The 3dσ level of NaLi¹³⁺ at R = 1.5 bohr

An electron in ℝ³ has H = −½Δ − 11/r_A − 3/r_B in atomic units, with A and B fixed 1.5 apart. In ξ = (r_A+r_B)/1.5 and η = (r_B−r_A)/1.5, 3dσ has axial angular momentum m = 0, no node in ξ and 2 nodes in η. We enclose the 3dσ eigenvalue E.

Bounds are rounded outwards (lower ones down, upper ones up). Gaps and percentages come from the printed numbers, unless stated otherwise.

At R = 0 the level is the 3d state of charge 14, at −98/9. 1sσ, 2pσ and 3dσ never cross, so at large R they end at −121/2 (n = 1 on A), −121/8 (n = 2 on A) and −121/18 (n = 3 on A), 3dσ with parabolic numbers n₁ = 0, n₂ = 2.

With E = −(8/9)p², 2r_Ar_B(H−E) splits into
X = −∂(ξ²−1)∂ + p²(ξ²−1) − 21ξ on ξ > 1 and Y = −∂(1−η²)∂ + p²(1−η²) − 12η on |η| < 1.
Let α be X's lowest eigenvalue, and β Y's third. Both grow with p, and they cancel at the p of 3dσ. So any p and λ with α ≥ λ ≥ −β prove E ≥ −(8/9)p², and the reverse inequalities prove the reverse.

For a lower bound take p = 3.7 and λ = −15.75, and put ν = 21/2p = 105/37 and x = 7.4(ξ−1). Expand in Laguerre functions, f = e^(−x/2) Σ cₖLₖ(x). X is the diagonal 14.8(k+1/2) − ν(ν−1) − 21, plus D†D with D = x d/dx + x/2 − 68/37. D†D is a sum of squares that link neighbouring k. Dropping the squares that reach k ≥ 2 can only lower X + 15.75. It leaves a diagonal tail ≥ 26.5 and this form, exact in the proof and rounded here:
−3.065c₀² + 11.73c₁² + (1.838c₀ + c₁)².
Gaussian elimination, here and below on the exact form, gives the pivots 0.312 (c₀), 1.91 (c₁). Each negative one counts an eigenvalue under λ, and with no negative pivot, α ≥ −15.75.

On series Σ (2l+1)uₗPₗ(η) of Legendre polynomials, Y − 15.75 has the form Σ [(2l+1)(l²+l−27.75)uₗ² + 12(l+1)(uₗ−uₗ₊₁)² + 13.69(l+1)(l+2)(uₗ−uₗ₊₂)²/(2l+3)]. Dropping the squares that reach l ≥ 8 leaves a tail ≥ 44.25 and this symmetric 8×8 band matrix:
l | diagonal | to l+1 | to l+2 | pivot
0 | −6.623 | −12 | −9.127 | −6.62
1 | −24.82 | −24 | −16.43 | −3.08
2 | −16.15 | −36 | −23.47 | 14.5
3 | 20.60 | −48 | −30.42 | 107
4 | 99.05 | −60 | −37.34 | 44.8
5 | 231.4 | −72 | −44.23 | 107
6 | 378.6 | −84 | – | 185
7 | 552.0 | – | – | 430
With 2 negative pivots, β ≥ 15.75 and E ≥ −(8/9)(3.7)² ≥ −12.17.

For an upper bound keep every square, but set the coefficients with k ≥ 2 or l ≥ 8 to zero, which can only raise α and β. At p = 3.67, λ = −15.75 and ν = 1050/367, X + 15.75 gives
−3.234c₀² + 11.45c₁² + (1.861c₀ + c₁)² + (0.8610c₁)²,
which is about −0.89 at (c₀, c₁) = (6, −1), so α < −15.75. Y − 15.75 gives Σ [(2l+1)(l²+l−27.75)uₗ² + 12(l+1)(uₗ−uₗ₊₁)² + 13.4689(l+1)(l+2)(uₗ−uₗ₊₂)²/(2l+3)]:
l | diagonal | to l+1 | to l+2 | pivot
0 | −6.771 | −12 | −8.979 | −6.77
1 | −25.09 | −24 | −16.16 | −3.82
2 | −16.68 | −36 | −23.09 | 12.3
3 | 19.84 | −48 | −29.93 | 88.0
4 | 98.07 | −60 | −36.73 | 24.9
5 | 230.2 | −72 | −43.51 | −20.6
6 | 428.3 | −84 | – | 2054
7 | 704.3 | – | – | 750
With 3 negative pivots, β < 15.75 and E < −11.97.

Keeping N Laguerre and L Legendre terms, and tuning p, gives these bounds on E. The spreads are the distances between the two bounds on α, and on β, at the true p.
N | L | α spread | β spread | lower | upper | gap/(−E) | time
0 | 0 | – | – | −160 | none | – | 10 ms
2 | 4 | 0.01 | 8 | −22.7 | −11.4 | 94% | 9 ms
2 | 6 | 0.01 | 0.3 | −12.33 | −12.01 | 2.7% | 10 ms
2 | 8 | 0.01 | 0.008 | −12.081 | −12.057 | 0.20% | 10 ms
3 | 10 | 1×10⁻⁶ | 5×10⁻⁵ | −12.059916 | −12.059866 | 0.00041% | 20 ms
3 | 12 | 1×10⁻⁶ | 9×10⁻⁸ | −12.0598706 | −12.0598690 | 1.3×10⁻⁵% | 10 ms
4 | 12 | 6×10⁻⁹ | 9×10⁻⁸ | −12.05986938 | −12.05986926 | 1.0×10⁻⁶% | 10 ms
The first row, with no squares, solves 2p + 10.5/p − 110.25/p² = 27. With long cuts but one whole group of squares omitted, the bound is −40.2 without p²(1−η²) (233% too low), −23.8 without 12(1−η) (97% too low) and −14.8 without D†D (23% too low).

Uncertified, the eigenfunctions of X and Y for 3dσ have ⟨ξ⟩ = 1.179, ⟨ξ²⟩ = 1.421, ⟨η⟩ = −0.621 and ⟨η²⟩ = 0.572. So ⟨1/r_A⟩ = (4/3)(1.179 − 0.621)/(1.421 − 0.572) = 0.876, ⟨1/r_B⟩ = (4/3)(1.179 + 0.621)/(1.421 − 0.572) = 2.83. Their unrounded values give ⟨−½Δ⟩ = 6.06 and, by the virial theorem, dE/dR = 4.0.

Changing the number of ξ nodes from 0, cuts that reach a gap of 0.01% before rounding give:
level | ξ, η nodes | p | N | L | E
3dσ | 0, 2 | 3.7 | 3 | 9 | [−12.061, −12.059]
4dσ | 1, 2 | 2.6 | 4 | 9 | [−6.1397, −6.1395]
5dσ | 2, 2 | 2.1 | 5 | 8 | [−3.8722, −3.8718]
6dσ | 3, 2 | 1.7 | 6 | 8 | [−2.6805, −2.6803]
7dσ | 4, 2 | 1.5 | 9 | 8 | [−1.9689, −1.9688]
Written as −196/(2(n−δ)²), their midpoints have the quantum defects δ ≈ 0.149, 0.005, −0.031, −0.047 and −0.055.